Three strictly correlated electrons in a nanocrystal of 9 cubes

In continuous space, the density ρ is constant on unit cubes, listed with their lowest corners: A (1,0,0) 0.2, B (2,0,0) 0.2, C (0,1,0) 0.6, D (1,1,0) 0.5, E (2,1,0) 0.5, F (1,0,1) 0.1, G (2,0,1) 0.1, H (1,1,1) 0.6, J (1,2,1) 0.2. Pairs at distance d repel with w = 1/d. V is the least mean repulsion of any plan, a joint distribution of the 3 positions with density ρ.

Bounds on V are rounded outwards (lower ones down, upper ones up). Gaps come from the printed numbers.

With ∫rρ = (4.7, 4.1, 2.5) and ∫r²ρ = 18.60, the mean d² of a pair is at most (18.60 − 45.15/3) = 3.55, which would need a fixed centre of mass. As w is falling and convex in d², V ≥ 1.592.

A plan on cell centres becomes a continuous one, with the same distances, when all particles slide together across their cells. This one gives V ≤ 2.018:
probability | cells | d² | repulsion, rounded
0.2 | ADJ | 1, 5, 2 | 1.000 + 0.447 + 0.707 = 2.154
0.2 | BDH | 2, 3, 1 | 0.707 + 0.577 + 1.000 = 2.284
0.1 | CDG | 1, 6, 3 | 1.000 + 0.408 + 0.577 = 1.985
0.1 | CEF | 4, 3, 3 | 0.500 + 0.577 + 0.577 = 1.654
0.4 | CEH | 4, 2, 2 | 0.500 + 0.707 + 0.707 = 1.914

For a lower bound, take any plan and round each coordinate up or down at random, independently and without bias, to a mesh of spacing h. That adds a variance of h²/6 on average, so if w″ ≤ κ the repulsion rises by at most κh²/6 for each pair and axis, or 3κh²/2 in all. Lowering 1/d to (3c² − d²)/(2c³) for d < c makes κ = 2/c³. Whatever the plan, each cell's weight goes equally to its corners, giving node occupations m. So for any potential u on the nodes, the rounded plan costs at least the mesh bound, Σmu + min(repulsion − Σu), minimized over all their configurations. For h = 1 and c = 2.1, with an optimal u rounded:
y = 0, z = 0, x = 1, 2, 3: m = 0.025, 0.05, 0.025; u = 0.164, 0.17, 0.056
y = 1, z = 0, x = 0, 1, 2, 3: m = 0.075, 0.1625, 0.175, 0.0875; u = 0.131, 0.39, 0.405, 0.17
y = 2, z = 0, x = 0, 1, 2, 3: m = 0.075, 0.1375, 0.125, 0.0625; u = 0.129, 0.369, 0.39, 0.164
y = 0, z = 1, x = 1, 2, 3: m = 0.0375, 0.075, 0.0375; u = 0.219, 0.228, 0.095
y = 1, z = 1, x = 0, 1, 2, 3: m = 0.075, 0.25, 0.275, 0.1; u = 0.192, 0.463, 0.481, 0.228
y = 2, z = 1, x = 0, 1, 2, 3: m = 0.075, 0.2375, 0.225, 0.0625; u = 0.189, 0.442, 0.463, 0.219
y = 3, z = 1, x = 1, 2: m = 0.025, 0.025; u = 0.189, 0.192
y = 0, z = 2, x = 1, 2, 3: m = 0.0125, 0.025, 0.0125; u = 0.095, 0.095, 0
y = 1, z = 2, x = 1, 2, 3: m = 0.0875, 0.1, 0.0125; u = 0.265, 0.28, 0.095
y = 2, z = 2, x = 1, 2: m = 0.1, 0.1; u = 0.244, 0.265
y = 3, z = 2, x = 1, 2: m = 0.025, 0.025; u = 0.057, 0.059
Rounded down, Σmu is 0.9627 and the minimum is 0.4397, with particles at (0, 2, 0), (2, 1, 1) and (2, 1, 1).

Finer meshes, with upper bounds from sliding plans across cells of side h (the best of which stands for V in gap/V), give
h | nodes | c | mesh bound | 3κh²/2, rounded up | V ≥ | V ≤ | gap/V | time
1 | 34 | 2.1 | 1.402 | 0.324 | 1.078 | 2.018 | 54% | 0.02 s
1/2 | 153 | 1.8 | 1.594 | 0.129 | 1.465 | 1.778 | 18% | 0.3 s
1/3 | 412 | 1.7 | 1.641 | 0.068 | 1.573 | 1.744 | 9.8% | 6 s
None of these lower bounds beats the first one, from the moments.

Averages over the finest plan (uncertified):
one electron in | the others' centre | nearest neighbour
A, around (1.5, 0.5, 0.5) | (1.6, 1.8, 1.0) | 1.6
B, around (2.5, 0.5, 0.5) | (1.2, 1.6, 0.9) | 1.7
C, around (0.5, 1.5, 0.5) | (2.0, 1.3, 0.9) | 1.6
D, around (1.5, 1.5, 0.5) | (1.6, 1.3, 1.1) | 1.5
E, around (2.5, 1.5, 0.5) | (1.1, 1.4, 1.0) | 1.6
F, around (1.5, 0.5, 1.5) | (1.5, 1.7, 0.6) | 1.6
G, around (2.5, 0.5, 1.5) | (1.3, 1.6, 0.7) | 1.8
H, around (1.5, 1.5, 1.5) | (1.6, 1.3, 0.4) | 1.5
J, around (1.5, 2.5, 1.5) | (1.6, 1.1, 0.7) | 1.7